The order of the low levels of LiH₃⁴⁺ (line, R = 1.5 bohr)

Two electrons move in the continuum around fixed nuclei: Li, H(1), H(2) and H(3) lie on a line in that order, with spacing R, where R = 1.5. In atomic units Ĥ = h₁ + h₂ + 1/r₁₂, with h = −∇²/2 − 3/r_Li − 1/r_H(1) − 1/r_H(2) − 1/r_H(3). Energies omit the nuclear repulsion, 2·1/1.5 + 3/1.5 + 1/3 + 3/3 + 3/4.5 ≈ 5.333. The point group is C∞v, of whose rotations about the z axis only multiples of 45° are used to sort the states. Levels are numbered 1¹Σ⁺, 2¹Σ⁺, … in each sector. How much of their order can be proved?

Bounds are rounded outwards (lower ones down, upper ones up). Gaps come from the printed numbers.

The states of h below −0.83 are counted by the eigenvalues above 1 of its Birman–Schwinger kernel. Expanding that in 2024 Sturmians, with a bound on the rest, shows that eigenvalue number 30 is at most 0.987, so there are only 29: 11×σ + 5×π + 3×δ + φ. Gaussian orbitals |i⟩ approximate those, and 2×π + 4×σ more allow for correlation. Bounds on their residuals prove h ≥ Σ eᵢ|i⟩⟨i| − 0.83(1 − P), where P projects on all 37. These are the main ones used below, with their radius about the centre of charge, their mean inverse distance from each kind of centre (which shows where they sit) and their e:

orbital | √⟨r²⟩ | ⟨1/r_Li⟩ | ⟨1/r_H(1)⟩ | ⟨1/r_H(2)⟩ | ⟨1/r_H(3)⟩ | e
1σ | 1.57 | 2.98 | 0.69 | 0.34 | 0.22 | −5.739
2σ | 1.23 | 0.69 | 1.32 | 0.78 | 0.37 | −3.143
3σ | 2.13 | 0.48 | 0.67 | 1.05 | 0.75 | −2.456
1π | 1.93 | 0.78 | 0.63 | 0.38 | 0.25 | −2.254
4σ | 2.7 | 0.80 | 0.44 | 0.28 | 0.20 | −1.975
5σ | 2.8 | 0.44 | 0.53 | 0.66 | 0.86 | −1.754
2π | 2.4 | 0.45 | 0.51 | 0.53 | 0.37 | −1.673

Without repulsion a configuration has its bare energy, the sum of its e. A state with an electron outside P is only known to lie above −5.739 − 0.83 = −6.569, a ceiling on every bound from these orbitals. Bazley's projection restores part of the repulsion: by Cauchy–Schwarz, 1/r₁₂ is at least the operator that is (Q r₁₂ Q)⁻¹ on a set Q of configurations and 0 elsewhere, so that replacement lowers every level. Here Q holds all 1369 products, and the true Ĥ in the same space gives upper bounds (49 s). Each gap is relative to the level's distance below the one-electron ion at −5.735.

level | leading configuration (uncertified) | its bare energy | lower | upper | gap
1¹Σ⁺ | (1σ)² 96% | −5.739 − 5.739 = −11.478 | −9.923 | −9.756 | 4.2%
1³Σ⁺ | 1σ 2σ 93% | −5.739 − 3.143 = −8.882 | −8.348 | −8.332 | 0.62%
2¹Σ⁺ | 1σ 2σ 84% | −5.739 − 3.143 = −8.882 | −8.305 | −8.274 | 1.2%
2³Σ⁺ | 1σ 3σ 88% | −5.739 − 2.456 = −8.195 | −7.784 | −7.767 | 0.84%
3¹Σ⁺ | 1σ 3σ 78% | −5.739 − 2.456 = −8.195 | −7.741 | −7.703 | 1.9%
1³Π | 1σ 1π 88% | −5.739 − 2.254 = −7.993 | −7.376 | −7.359 | 1.0%
1¹Π | 1σ 1π 80% | −5.739 − 2.254 = −7.993 | −7.343 | −7.317 | 1.6%
3³Σ⁺ | 1σ 4σ 68% | −5.739 − 1.975 = −7.714 | −7.144 | −7.127 | 1.2%
4³Σ⁺ | 1σ 5σ 62% | −5.739 − 1.754 = −7.493 | −7.122 | −7.100 | 1.6%
4¹Σ⁺ | 1σ 5σ 69% | −5.739 − 1.754 = −7.493 | −7.099 | −7.063 | 2.7%
5¹Σ⁺ | 1σ 4σ 66% | −5.739 − 1.975 = −7.714 | −7.089 | −7.052 | 2.8%
2³Π | 1σ 2π 81% | −5.739 − 1.673 = −7.412 | −7.008 | −6.991 | 1.4%
2¹Π | 1σ 2π 71% | −5.739 − 1.673 = −7.412 | −6.988 | −6.960 | 2.3%

The same calculation puts every other level at −6.866 or above, so exactly 5·1 + 2·2 + 4·3 + 2·6 = 33 states lie lower, counting each level's spin and spatial degeneracy. The proved order is 1¹Σ⁺ < 1³Σ⁺ < 2¹Σ⁺ < 2³Σ⁺ < 3¹Σ⁺ < 1³Π < 1¹Π < 3³Σ⁺ < 4³Σ⁺ < {4¹Σ⁺, 5¹Σ⁺} < 2³Π < 2¹Π, with overlapping enclosures in braces. Repulsion puts 4³Σ⁺ below 5¹Σ⁺, although 1σ 5σ starts 0.221 above 1σ 4σ.

Separate Temple–Lehmann bounds with correlated Gaussians narrow 1¹Σ⁺ to [−9.76998492, −9.76997811], 1³Σ⁺ to [−8.333795, −8.333598], 2¹Σ⁺ to [−8.27788, −8.27767], 3¹Σ⁺ to [−7.70972, −7.70910] and 1³Π to [−7.362499, −7.361828].

Where one configuration makes up at least half of both a triplet and a singlet of the same symmetry, the best of these enclosures test Hund's rule. The means are those of the pure configuration in each spin:

configuration | levels | ⟨r₁₂⟩ | ⟨1/r₁₂⟩ | singlet − triplet | lower level
1σ 2σ | 1³Σ⁺, 2¹Σ⁺ | 1.99, 1.92 | 0.594, 0.696 | [0.055718, 0.056125] | triplet
1σ 3σ | 2³Σ⁺, 3¹Σ⁺ | 3.07, 3.04 | 0.422, 0.481 | [0.05728, 0.07490] | triplet
1σ 1π | 1³Π, 1¹Π | 1.72, 1.62 | 0.700, 0.811 | [0.018828, 0.045499] | triplet
1σ 4σ | 3³Σ⁺, 5¹Σ⁺ | 1.88, 1.83 | 0.635, 0.767 | [0.038, 0.092] | triplet
1σ 5σ | 4³Σ⁺, 4¹Σ⁺ | 3.50, 3.48 | 0.396, 0.443 | [0.001, 0.059] | triplet
1σ 2π | 2³Π, 2¹Π | 2.88, 2.87 | 0.431, 0.462 | [0.003, 0.048] | triplet